Both bounds from the moments of r₁₂: a two-electron ion of nuclear charge 3/2 in three dimensions

In the 3D continuum, two particles around a fixed centre have, in scaled units of 9/4 hartrees,
H = p₁²/2 + p₂²/2 − 1/r₁ − 1/r₂ + V, with V = 2/(3r₁₂).
Bound the lowest energy E.

Final and intermediate bounds are rounded outwards (lower ones down, upper ones up), with their terms rounded in the safe direction and Δ down. Gaps come from the printed bounds.

1. The bare state. Without V the ground state is φ = exp(−r₁ − r₂), at −1, and the next level is 3/8 higher. That alone gives E ≥ −1. Convolving the two clouds gives u = r₁₂ the density (u²/2 + u³ + 2u⁴/3)e^(−2u), so
⟨1/u⟩ = 5/8, ⟨u⟩ = 35/16, ⟨u²⟩ = 6, ⟨u³⟩ = 315/16, ⟨u⁴⟩ = 75, ⟨u⁵⟩ = 10395/32.

2. Lower bounds. For any f(u), write ⟨f⟩φ as fφ plus a part orthogonal to φ. A state's overlap with the first is limited by its ⟨V⟩, and with the second by its excitation energy, through Cauchy–Schwarz. So E ≥ −1 + Δ whenever 0 < Δ < 3/8 and ⟨f⟩²/Δ ≥ ⟨f²/V⟩ + Var f/(3/8 − Δ).
f = 1 is Bazley's choice: ⟨1/V⟩ ≤ 3.2813 allows Δ = 0.3047, so E ≥ −0.6953.
f = 1 − 0.06u: f² = 1 − 0.12u + 0.0036u², ⟨f⟩ ≥ 0.86875, ⟨f²/V⟩ ≤ 2.3076 and Var f ≤ 0.004374. As 0.86875²/0.3167 ≥ 2.3076 + 0.004374/(3/8 − 0.3167), E ≥ −0.6833.
f = 1 − 0.08u + 0.004u²: f² = 1 − 0.16u + 0.0144u² − 0.00064u³ + 0.000016u⁴, ⟨f⟩ ≥ 0.849, ⟨f²/V⟩ ≤ 2.2023 and Var f ≤ 0.004199. As 0.849²/0.3168 ≥ 2.2023 + 0.004199/(3/8 − 0.3168), E ≥ −0.6832.

3. Upper bounds. The trial state g(u)φ lies ⟨g′² + Vg²⟩/⟨g²⟩ above −1.
g = 1: E ≤ −1 + 0.41667 ≤ −0.5833.
g = 1 + 0.4u: g² = 1 + 0.8u + 0.16u² and g′² = 0.16, so E ≤ −1 + (0.16 + 1.1834)/3.71 ≤ −0.6378.
g = 1 + 0.2u + 0.04u²: g² = 1 + 0.4u + 0.12u² + 0.016u³ + 0.0016u⁴ and g′² = 0.04 + 0.032u + 0.0064u², so E ≤ −1 + (0.1484 + 0.94334)/3.03 ≤ −0.6396.

4. A local energy, for comparison. With ρ² = r₁² + r₂², ψ = φ·e^(0.188ρ) has Hψ/ψ = −1 − 0.188²/2 + 0.188(r₁ + r₂)/ρ − 0.47/ρ + V. Since ρ ≤ r₁ + r₂ and r₁₂ ≤ √2·ρ, E ≥ −1 − 0.188²/2 + 0.188 ≥ −0.8297.

Result: −0.6832 ≤ E ≤ −0.6396. Relative to the trial energy's rise above step 1, 0.3604, the gaps are 15.5% (constant f), 12.1% (linear f), 12.1% (quadratic f) and 52.7% (local energy). A large basis gives −0.6512 (uncertified), 0.032 above the lower bound and 0.0116 below the upper.